Bounds along a uniform stretch of FC¹³⁺

Two electrons move in the continuum around fixed nuclei: F and C are a distance R apart. In atomic units Ĥ = h₁ + h₂ + 1/r₁₂ + 54/R, with h = −∇²/2 − 9/r_F − 6/r_C, and the last term of Ĥ is the Coulomb energy among the centres. The point group is C∞v, of whose rotations about the z axis only multiples of 45° are used to sort the states. Enclose the lowest singlet and triplet at R = 0.25, 0.4 and 1, and the two-electron levels between those sizes.

Bounds are rounded outwards (lower ones down, upper ones up), with a²L rounded down and the tangents' coefficients up. Gaps come from the printed numbers.

Certified lower bounds on the lowest few levels of h are:

R | 1σ | 2σ | 3σ | 1π
0.25 | −66.570 | −35.962 | −21.067 | −24.589
0.4 | −56.308 | −36.463 | −18.646 | −22.014
1 | −46.570 | −27.191 | −17.456 | −16.034

The electrons' repulsion is positive, so filling those levels gives a lower bound, called bare. Bazley's bound restores part of the repulsion, by the Cauchy–Schwarz inequality 1/r₁₂ ≥ (Q r₁₂ Q)⁻¹ on a set Q of orbital pairs. Correlated Gaussians give the upper bound. If that lies below Bazley's bound ρ on the next level of the same symmetry (or a later one, if several are treated together), their residual, weighted by the inverse kinetic energy, gives a third lower bound (Temple and Lehmann). The lowest singlet has no node and so is totally symmetric, while for other spins the lower bounds are taken over every symmetry and Gaussians are tried in the likeliest. The leading configurations' weights are uncertified. These first tables omit the Coulomb energy among the centres, and give in brackets the gap to the upper bound as a share of the trial function's mean electron repulsion W.

R | lowest singlet found | W | bare | Bazley | ρ | best enclosure
0.25 | ¹Σ⁺ (1σ)² over 99% | 5.353 | −133.140 | −128.104 (8.6%) | −98.27 | [−127.6412814, −127.6412360] (0.00085%)
0.4 | ¹Σ⁺ (1σ)² over 99% | 4.990 | −112.616 | −107.926 (9.7%) | −89.52 | [−107.4414560, −107.4413700] (0.0017%)
1 | ¹Σ⁺ (1σ)² over 99% | 5.306 | −93.140 | −88.252 (13%) | −72.71 | [−87.5640793, −87.5640272] (0.00098%)

R | lowest triplet found | W | bare | Bazley | ρ | best enclosure
0.25 | ³Σ⁺ 1σ 2σ over 99% | 3.014 | −102.532 | −99.547 (2.5%) | −85.61 | [−99.471091, −99.470623] (0.016%)
0.4 | ³Σ⁺ 1σ 2σ over 99% | 2.414 | −92.771 | −90.374 (1.8%) | −73.08 | [−90.330360, −90.330151] (0.0087%)
1 | ³Σ⁺ 1σ 2σ over 99% | 1.042 | −73.761 | −72.716 (7.7%) | −62.21 | [−72.6362754, −72.6361771] (0.0094%)

R | triplet − singlet with Bazley's bounds | with the best
0.25 | [28.0942360, 28.633377] | [28.1701450, 28.1706584]
0.4 | [17.0673700, 17.595849] | [17.1110100, 17.1113050]
1 | [14.8480272, 15.6158229] | [14.9277518, 14.9279022]

Scaling lengths by R turns R²Ĥ into a kinetic energy plus R times a fixed potential, so for the total energy R²E is concave. At each size a, adding the centres' unrounded energy gives totals L ≤ E ≤ U. Chords of a²L bound R²E from below, and the trial function, of kinetic energy T, gives the tangent a²T + a(U − T)R from above. U is raised by 0.0001, which covers the rounding of T for R ≥ a/2.

a | singlet [L, U] | T | a²L | tangent | halfway to the next size
0.25 | [88.3587, 88.3589] | 79.0752 | 5.5224 | 4.9422 + 2.3210R | E(0.325) ∈ [47.0, 54.0]
0.4 | [27.5585, 27.5588] | 71.7026 | 4.4093 | 11.4725 − 17.6575R | E(0.7) ∈ [−30, −1]
1 | [−33.5641, −33.5639] | 75.4234 | −33.5641 | 75.4234 − 108.9873R | —

a | triplet [L, U] | T | a²L | tangent | halfway to the next size
0.25 | [116.5289, 116.5295] | 81.1846 | 7.2830 | 5.0741 + 8.8363R | E(0.325) ∈ [68.3, 74.8]
0.4 | [44.6696, 44.6700] | 69.5467 | 7.1471 | 11.1275 − 9.9506R | E(0.7) ∈ [−12, 9]
1 | [−18.6363, −18.6360] | 58.1891 | −18.6363 | 58.1891 − 76.8251R | —